A correlation in the Ising antiferromagnet in a field on a three-dimensional net with coordination 2 and 5

The infinite net has sites A, B and C in each cell (x,y,z). The bonds are A–B, A–C, A–C(−1,0,0), A–C(0,0,−1), A–C(−1,0,−1), B–C(0,−1,0) and their translates, where a bare letter means cell 0. Each site has a spin + or −, and δᵢⱼ is 1 for equal spins and 0 otherwise, while uᵢ is 1 for + and 0 for −. The Boltzmann weight has a factor (3/5)^δᵢⱼ for each bond and (3/2)^uᵢ for each site. Up to a shift of the energy's zero, that is H = −ΣJσᵢσⱼ − hΣσᵢ with βJ = −0.255 and βh = 0.203. Bound ⟨δᵢⱼ⟩ on sites A and C(−1,0,−1), averaged over the lattice's symmetries, in any periodic Gibbs state.

Bounds are rounded outwards (lower ones down, upper ones up), and the gaps between them come from the printed numbers.

Averaging over lattice symmetries keeps a state Gibbs. In a Gibbs state any finite set of free sites has Boltzmann probabilities given its boundary (the Dobrushin–Lanford–Ruelle equations), but the boundary's distribution is unknown. So any quantity's average lies between its least and greatest conditional mean, and terms that average to zero by symmetry may be added to it first. The tables give these conditional means, with one boundary state for each distinct row of means, and in each ⟨X⟩ is the wanted average.

Let site 0 = A be free, with the boundary 1 = B, 2 = C, 3 = C(−1,0,0), 4 = C(0,0,−1), 5 = C(−1,0,−1). Take X = (δ₀₂ + δ₀₃ + δ₀₄ + δ₀₅)/4, Y = u₀ and V = (u₂ + u₃ + u₄ + u₅)/4. By symmetry ⟨Y⟩ = ⟨V⟩.
boundary | odds +:− | X | Y | V | X + (1/30)(Y − V)
+++++ | 729:6250 | 0.10446 | 0.10446 | 1 | 0.0746
++++− | 81:250 | 0.3724 | 81/331 | 3/4 | 0.356
+++−− | 9:10 | 1/2 | 9/19 | 1/2 | 0.499
++−−− | 5:2 | 11/28 | 5/7 | 1/4 | 0.408
+−−−− | 125:18 | 18/143 | 125/143 | 0 | 0.155
−++++ | 81:250 | 81/331 | 81/331 | 1 | 0.220
−+++− | 9:10 | 37/76 | 9/19 | 3/4 | 0.478
−++−− | 5:2 | 1/2 | 5/7 | 1/2 | 0.507
−+−−− | 125:18 | 179/572 | 125/143 | 1/4 | 0.334
−−−−− | 3125:162 | 0.049 | 0.951 | 0 | 0.081
X + (1/30)(Y − V) is least at +++++, so ⟨X⟩ ≥ 0.0746. X is greatest at +++−− and −++−−, so ⟨X⟩ ≤ 1/2.

Let sites 0 = A and 1 = B be free, with the boundary 2 = C, 3 = C(−1,0,0), 4 = C(0,0,−1), 5 = C(−1,0,−1), 6 = C(0,−1,0). Take X = (δ₀₂ + δ₀₃ + δ₀₄ + δ₀₅)/4, Y = u₀ and V = (u₂ + u₃ + u₄ + u₅)/4. By symmetry ⟨Y⟩ = ⟨V⟩.
boundary | odds ++:+−:−+:−− | X | Y | V | X + (1/28)(Y − V) | X − (1/6)(Y − V)
+++++ | 2187:4050:18750:12500 | 0.1664 | 0.1664 | 1 | 0.137 | 0.305
++++− | 729:486:6250:1500 | 0.135527 | 0.135527 | 1 | 0.10465 | 0.280
+++−+ | 243:450:750:500 | 0.4283 | 0.3567 | 3/4 | 0.414 | 0.4939
+++−− | 81:54:250:60 | 143/356 | 27/89 | 3/4 | 0.386 | 0.476
++−−+ | 27:50:30:20 | 1/2 | 77/127 | 1/2 | 0.504 | 0.482
++−−− | 45:30:50:12 | 1/2 | 75/137 | 1/2 | 0.502 | 0.492
+−−−+ | 135:250:54:36 | 131/380 | 77/95 | 1/4 | 0.365 | 0.251
+−−−− | 375:250:150:36 | 0.3647 | 625/811 | 1/4 | 0.383 | 0.278
−−−−+ | 3375:6250:486:324 | 0.078 | 0.922 | 0 | 0.111 | −0.076
−−−−− | 9375:6250:1350:324 | 0.097 | 0.903 | 0 | 0.129 | −0.054
X + (1/28)(Y − V) is least at ++++−, so ⟨X⟩ ≥ 0.1046. X − (1/6)(Y − V) is greatest at +++−+, so ⟨X⟩ ≤ 0.4939.

Using every such identity gives a linear program for the boundary states' probabilities. Each row below adds one set of free sites, which replaces any that it contains. Gaps are relative to |⟨δᵢⱼ⟩ − 1/2|, the distance from random states, which is 0.140 at the Monte Carlo estimate ⟨δᵢⱼ⟩ ≈ 0.360.
region added | unknowns | ⟨δᵢⱼ⟩ ≥ | ⟨δᵢⱼ⟩ ≤ | gap | time
each single site | 15 | 0.104 | 0.498 | 281% | 0.01 s
A, B | 12 | 0.108 | 0.489 | 272% | <0.01 s
C(−1,0,−1), A | 100 | 0.236 | 0.440 | 146% | 0.03 s
C(−1,0,−1), B(−1,1,−1), A | 160 | 0.254 | 0.438 | 131% | 0.05 s
C(0,−1,0), A, B | 194 | 0.254 | 0.438 | 131% | 0.08 s
C(−1,0,−1), B(−1,1,−1), A, B | 122 | 0.257 | 0.437 | 129% | 0.05 s
C(−1,0,0), A, B, A(0,0,1), B(0,0,1) | 666 | 0.286 | 0.408 | 87% | 1 s
C(−1,0,0), A, B, B(−1,1,0), A(0,0,1), B(0,0,1) | 578 | 0.286 | 0.407 | 86% | 1 s

In row 6, the range is [0.188, 0.686] from one region and its own symmetries alone, [0.201, 0.612] with identities between single sites and [0.256, 0.437] with those between pairs. The largest shifts, in total variation, that each neighbour alone can cause in a site's distribution sum to as much as 5×32/133 ≈ 1.20, so Dobrushin's criterion does not apply. With the weight (3/5)^(δᵢⱼ) changed to w^(δᵢⱼ), row 6 gives [0.004, 0.410] at w = 1/4, [0.048, 0.419] at w = 2/5, [0.401, 0.459] at w = 3/4 and [0.452, 0.475] at w = 5/6.